Ground-state energy in 5 dimensions of matter with the Riesz repulsion 1/r⁹

Identical classical particles lie in 5 dimensions at mean density 1, with the pair energy v(r) = 1/r⁹. Bound e₀, the infimum of the energy per particle e over all periodic configurations, with any cell and any number of particles in it.

Bounds are rounded outwards (lower ones down, upper ones up). Gaps come from the printed bounds, and shares of the slack are rounded so that they add up.

The potential is a mixture of Gaussians, v = ∫ exp(−τr²) dμ with dμ = τ^(7/2) dτ/Γ(9/2). Each is positive and has a positive transform, so it contributes at least the larger of 0 and [(π/τ)^(5/2) − 1]/2. So split v at τ = π into the narrow part s = Γ(9/2, πr²)/(Γ(9/2) r⁹) and the wide part w, with ŵ(k) = ∫₀^π (π/τ)^(5/2) exp(−π²k²/τ) dμ. Poisson summation gives
e = b + ½ Σ n s(r) + ½ Σ m ŵ(k),
where n is the mean number of partners at distance r, m ≥ 0 is the Bragg intensity at |k| > 0 (1 for each reciprocal vector of a lattice), and transforms use exp(−2πik·x). Both sums are nonnegative, as in Onsager's argument, so e₀ ≥ b = [ŵ(0) − w(0)]/2 ≈ (7.4216 − 3.2985)/2, which rounds down to 2.0615.

The lowest six of 8 crystals, with both sums taken over all shells and their tails bounded:
crystal | first two r (n) | ½ Σ n s | first two k (m) | ½ Σ m ŵ | e, at most
D₅ | 1.231 (40), 1.741 (90) | 1.209 | 1.149 (10), 1.284 (32) | 0.350 | 3.621
D₅* | 1.149 (10), 1.284 (32) | 1.282 | 1.231 (40), 1.741 (90) | 0.346 | 3.690
A₅⁺³ | 1.202 (30), 1.473 (30) | 1.2896 | 1.176 (20), 1.358 (30) | 0.3568 | 3.708
A₅⁺² | 1.176 (20), 1.358 (30) | 1.313 | 1.202 (30), 1.473 (30) | 0.356 | 3.731
A₅ | 1.182 (30), 1.672 (90) | 1.540 | 1.092 (12), 1.381 (30) | 0.415 | 4.017
D₅⁺ | 1.118 (16), 1.414 (40) | 1.774 | 1.118 (16), 1.414 (40) | 0.420 | 4.256

The sums can't both be small. For any radial Schwartz function g, Σ n g(r) − Σ m ĝ(k) = ĝ(0) − g(0), so g ≤ s and ĝ ≥ −ŵ give Cohn and Kumar's bound e₀ ≥ b + [ĝ(0) − g(0)]/2. One shell, the same in r and k, satisfies this identity for every cubic in x = πr² times e⁻ˣ if 8x² − 54x + 63 = 0 and n = m = eˣ/((4/5)x − 1). The larger root is x = 5.250, so r = 1.2927 and n = 59.55. A cubic can thus gain at most (59.55/2)(0.03090 + 0.009816), which rounds up to 1.22. With x = πr² and y = πk², the transform takes x, x², x³ times e⁻ˣ to 2.5 − y, 8.75 − 7y + y², 39.375 − 47.25y + 13.5y² − y³ times e⁻ʸ. So
g = (1.94 + 0.552x + 0.589x² − 0.105x³) e⁻ˣ has
ĝ = (4.339375 + 0.28625y − 0.8285y² + 0.105y³) e⁻ʸ.
Interval arithmetic proves both inequalities for this pair, which gains 1.1996875: e₀ ≥ 3.26.

Optimized polynomials, verified in the same way. Gaps are relative to the upper bound. The shells (uncertified) are the first with a weight over 0.001 in the relaxed optimum, the cheapest n, m ≥ 0 that obey Poisson's formula to that degree. No configuration need have them.
degree | r (n) | k (m) | lower bound | gap | seconds
3 | 1.293 (59.6) | 1.293 (59.6) | 3.273 | 9.6% | 0.07
7 | 1.265 (49.9), 1.967 (270) | 1.265 (49.9), 1.967 (270) | 3.415 | 5.7% | 0.1
11 | 1.262 (48.9), 1.929 (217) | 1.262 (48.9), 1.929 (217) | 3.432 | 5.2% | 0.1
19 | 1.261 (48.6), 1.915 (199) | 1.261 (48.6), 1.915 (199) | 3.436 | 5.1% | 0.2
31 | 1.261 (48.6), 1.915 (198) | 1.261 (48.6), 1.915 (198) | 3.437 | 5.1% | 0.2
So 3.437 ≤ e₀ ≤ 3.621.

On the D₅ crystal, the slack n (s − g)/2 or m (ŵ + ĝ)/2 of the last g is shared as 10.8% at r = 1.231, 20.2% at r = 1.741, 3.1% at r = 2.132, 33.4% at k = 1.149, 2.0% at k = 1.284, 27.0% at k = 1.625 and 3.5% farther out.

With the g of degree 31, Σ n (s − g) is at most twice the gap of 0.184 in any configuration at least as good as the best crystal here. For r ≤ 1, s − g ≥ 0.39, so a particle averages at most 0.95 partners there, where an ideal gas has 5.3.